Ising model on the close-packed bilayer, with J₁, J₁′, J₃, J₃′, J₄ and J₅

The infinite close-packed bilayer consists of the integer points (x, y, z) with z = 0 or 1 and x − y ≡ z mod 3, with metric R² = x² + xy + y² + 2z². Each site has a spin σ = ±1, and H = Σ J σᵢσⱼ, counting each pair once, with couplings labelled by symmetry class.

class | R² | example | pairs per site
1 | 3 | (0,0,0) to (1,1,0), Δz = 0 | 3
1′ | 3 | (0,0,0) to (1,0,1), Δz = ±1 | 3/2
3 | 9 | (0,0,0) to (3,0,0), Δz = 0 | 3
3′ | 9 | (0,0,0) to (2,1,1), Δz = ±1 | 3
4 | 12 | (0,0,0) to (2,2,0) | 3
5 | 15 | (0,0,0) to (1,3,1) | 3

Bound the ground-state energy per site, E₀, for (J₁, J₁′, J₃, J₃′, J₄, J₅) = (4, 2, 1, −1, 1, −1) and (5, 5, 3, 1, 3, −2).

With spatial averages C = ⟨σᵢσⱼ⟩, the energy per site is E = 3J₁C₁ + (3/2)J₁′C₁′ + 3J₃C₃ + 3J₃′C₃′ + 3J₄C₄ + 3J₅C₅. An inequality that holds in every state of a small cluster can be averaged over all the cluster's symmetry images. That makes it a linear constraint on these moments in any configuration, periodic or not. Below, a, b, c, … are the values on a cluster's sites, in order, and brackets give the classes of their pairs. Each step adds a constraint that the last optimum violates, and minimizes E again. The steps were picked from a wider search, with the final certificate known.

For (4, 2, 1, −1, 1, −1), E = 12C₁ + 3C₁′ + 3C₃ − 3C₃′ + 3C₄ − 3C₅. Term by term, E ≥ −27 at the moments (C₁, C₁′, C₃, C₃′, C₄, C₅) = (−1, −1, −1, 1, −1, 1).
On the equilateral triangle a (0,0,0), b (1,1,0), c (−1,2,0) [all pairs in class 1], ⟨(a+b+c)²⟩ = 3 + 6C₁ ≥ 1, as the sum is odd, so L₁ = 1 + 3C₁ ≥ 0. It was −2 at the last optimum; now linear programming gives E ≥ −19 at (−1/3, −1, −1, 1, −1, 1).
On the equilateral triangle a (0,0,0), b (2,2,0), c (−2,4,0) [all pairs in class 4], (a+b+c)² ≥ 1 gives L₂ = 1 + 3C₄ ≥ 0. It was −2; now E ≥ −17 at (−1/3, −1, −1, 1, −1/3, 1).
On (0,0,0), (3,0,0), (0,3,0) [all pairs in class 3], (a+b+c)² ≥ 1 gives L₃ = 1 + 3C₃ ≥ 0. It was −2; now E ≥ −15 at (−1/3, −1, −1/3, 1, −1/3, 1).
On (0,0,0), (−1,2,0), (2,1,1) [ab in class 1; ac, bc in 3′], (a+b−c)² ≥ 1 gives L₄ = 1 + C₁ − 2C₃′ ≥ 0. It was −4/3; now E ≥ −13 at (−1/3, −1, −1/3, 1/3, −1/3, 1).
On (2,−1,0), (0,0,0), (1,3,1) [ab in 1; ac, bc in 5], (a+b−c)² ≥ 1 gives L₅ = 1 + C₁ − 2C₅ ≥ 0. It was −4/3; now E ≥ −11 at (−1/3, −1, −1/3, 1/3, −1/3, 1/3).
On (0,0,0), (1,1,0), (1,0,1) [ab in 1; ac, bc in 1′], (a+b+c)² ≥ 1 gives L₆ = 1 + C₁ + 2C₁′ ≥ 0. It was −4/3; now E ≥ −9 at (−1/3, −1/3, −1/3, 1/3, −1/3, 1/3).
On the centred hexagon a (2,−1,0), b (0,0,0), c (3,0,0), d (1,1,0), e (−1,2,0), f (2,2,0), g (0,3,0) [ab, ac, ad, bd, be, cd, cf, de, df, dg, eg, fg in 1; ae, af, bc, bg, cg, ef in 3; ag, bf, ce in 4], ⟨(a+b+c+d+e+f+g)²⟩ = 7 + 24C₁ + 12C₃ + 6C₄ ≥ 1, so L₇ = 1 + 4C₁ + 2C₃ + C₄ ≥ 0. It was −4/3; now E ≥ −7 at (−1/3, −1/3, 1/3, 1/3, −1/3, 1/3).
On a (0,−3,0), b (0,0,0), c (3,0,0), d (−3,3,0), e (2,−2,1), f (0,−1,1), g (−2,0,1), k (1,0,1), l (−1,1,1), m (0,2,1), add these lines, whose means follow the arrows:
  2(fk + fl + kl) + ef + ek + fg + gl + km + lm → 12C₁
  2(bf + bk + bl) → 6C₁′
  el + fm + gk − (ab + bc + bd) → 0, in class 3
  −(ae + ag + ce + cm + dg + dm) → −6C₃′
  eg + em + gm → 3C₄
  −(ak + al + cf + cl + df + dk) → −6C₅
  be + bg + bm − (af + ck + dl) → 0, in a further class 2, with R² = 6
Over 2¹⁰ states the least sum is −7, so L₈ = 7 + 12C₁ + 6C₁′ − 6C₃′ + 3C₄ − 6C₅ ≥ 0. It was −4; now E ≥ −5 at (−1/3, −1/3, −1/3, 1/3, 1, 1/3).
The certificate is E + 5 = (3/2)L₇ + (1/2)L₈, in which no term is negative. From above, a search of periodic cells suggests σ = −1 only where y + 2z ≡ 0, 1 mod 4 (8-site cell). Per cell 16 of 24, 8 of 12, 8 of 24, 8 of 24, 16 of 24 and 16 of 24 pairs are antiparallel, and the moments are (−1/3, −1/3, 1/3, 1/3, −1/3, −1/3), so E₀ = −5.
Relative to the ordering energy (a uniformly random configuration’s energy minus this one’s), 5, the gap went 440%, 280%, 240%, 200%, 160%, 120%, 80%, 40%, 0, and dropping one constraint reopens it to 40% (L₇) or 40% (L₈). The simpler choice of σ = −1 only where x + y + z ≡ 0 mod 2 (4-site cell) has moments (−1/3, 1/3, −1/3, 1/3, 1, 1/3), so the certificate's nonzero term is L₈ = 4, and it lies (1/2)·4 = 2 above the lower bound.

For (5, 5, 3, 1, 3, −2), E = 15C₁ + (15/2)C₁′ + 9C₃ + 3C₃′ + 9C₄ − 6C₅. With L₁ to L₈, E ≥ −63/4 at (0, −1/2, −1/3, −1, −1/3, 1/2).
On (−2,1,0), (0,3,0), (1,0,1) [ac, bc in 3′; ab in 4], (a+b+c)² ≥ 1 gives L₉ = 1 + 2C₃′ + C₄ ≥ 0. It was −4/3; now E ≥ −55/4 at (0, −1/2, −1/3, −1/3, −1/3, 1/2).
On a (2,−1,0), b (0,0,0), c (2,2,0), d (0,3,0), e (1,0,1) [ab, cd in 1; ae, be in 1′; ac, bd in 3; ce, de in 3′; ad, bc in 4], ⟨(a+b+c+d+e)²⟩ = 5 + 4C₁ + 4C₁′ + 4C₃ + 4C₃′ + 4C₄ ≥ 1, so L₁₀ = 1 + C₁ + C₁′ + C₃ + C₃′ + C₄ ≥ 0. It was −1/2; now E ≥ −95/8 at (0, −5/12, −1/3, 1/12, −1/3, 1/2).
On a (2,−1,0), b (0,0,0), c (3,0,0), d (−1,2,0), e (2,2,0), f (0,3,0), g (3,−1,1), k (−1,1,1), l (1,3,1) [ab, ac, bd, ce, df, ef in 1; ag, bk, cg, dk, el, fl in 1′; ad, ae, bc, bf, cf, de in 3; ak, bg, cl, dl, eg, fk in 3′; af, be, cd, gk, gl, kl in 4; al, bl, ck, dg, ek, fg in 5], ⟨(a+b+c+d+e+f−g−k−l)²⟩ = 9 + 12C₁ − 12C₁′ + 12C₃ − 12C₃′ + 12C₄ − 12C₅ ≥ 1, so L₁₁ = 2 + 3C₁ − 3C₁′ + 3C₃ − 3C₃′ + 3C₄ − 3C₅ ≥ 0. It was −1/2; now E ≥ −152/13 at (−1/39, −6/13, −1/3, 2/39, −3/13, 19/39).
On a (2,−1,0), b (0,0,0), c (−2,1,0), d (1,1,0), e (−1,2,0), f (0,3,0), g (0,−1,1), k (1,0,1), l (−1,1,1), m (2,1,1), o (0,2,1), p (−2,3,1), add:
  4(bd + be + de + kl + ko + lo) + 2(ab + ad + bc + ce + df + ef + gk + gl + km + lp + mo + op) → 48C₁
  5(bk + bl + dk + do + el + eo) + 3(ak + bg + cl + dm + ep + fo) → 48C₁′
  3(ae + bf + cd + go + kp + lm) → 18C₃
  2(al + ao + bm + bp + ck + co + dg + dp + eg + em + fk + fl) → 24C₃′
  3(ac + af + cf + gm + gp + mp) → 18C₄
  4(bo + dl + ek) − 2(ag + am + cg + cp + fm + fp) → 0, in class 2
Over 2¹² states the least sum is −28, so L₁₂ = 14 + 24C₁ + 24C₁′ + 9C₃ + 12C₃′ + 9C₄ ≥ 0. It was −28/13; now E ≥ −11 at (1/9, −4/9, −1/3, 0, −1/3, 5/9).
The certificate is E + 11 = (3/8)L₂ + (3/8)L₃ + (3/2)L₅ + (3/2)L₁₀ + L₁₁ + (3/8)L₁₂. Take σ = −1 only at (0,0,0), (3,0,0), (−2,1,0), (1,1,0), (4,1,0), (−1,2,0), (2,−2,1), (0,−1,1), (−2,0,1), (1,0,1), (1,3,1), (0,5,1), with periods (−3,6,0), (7,−2,0) (24-site cell). Per cell 32 of 72, 26 of 36, 48 of 72, 36 of 72, 48 of 72 and 16 of 72 pairs are antiparallel, which matches the optimum, so E₀ = −11.
Relative to the ordering energy, 11, the gap went 43%, 25%, 8.0%, 6.3%, 0, and dropping one constraint reopens it to 1.2% (L₂), 1.2% (L₃), 11% (L₅), 2.3% (L₁₀), 5.3% (L₁₁) or 6.3% (L₁₂). As C₃′ = −(5/12)L₂ − (5/12)L₃ + 2L₁₀ − (1/12)L₁₂, any configuration within ε of E₀ has −(10/9)ε ≤ C₃′ ≤ (4/3)ε.

The searches whose results were kept took 2 s.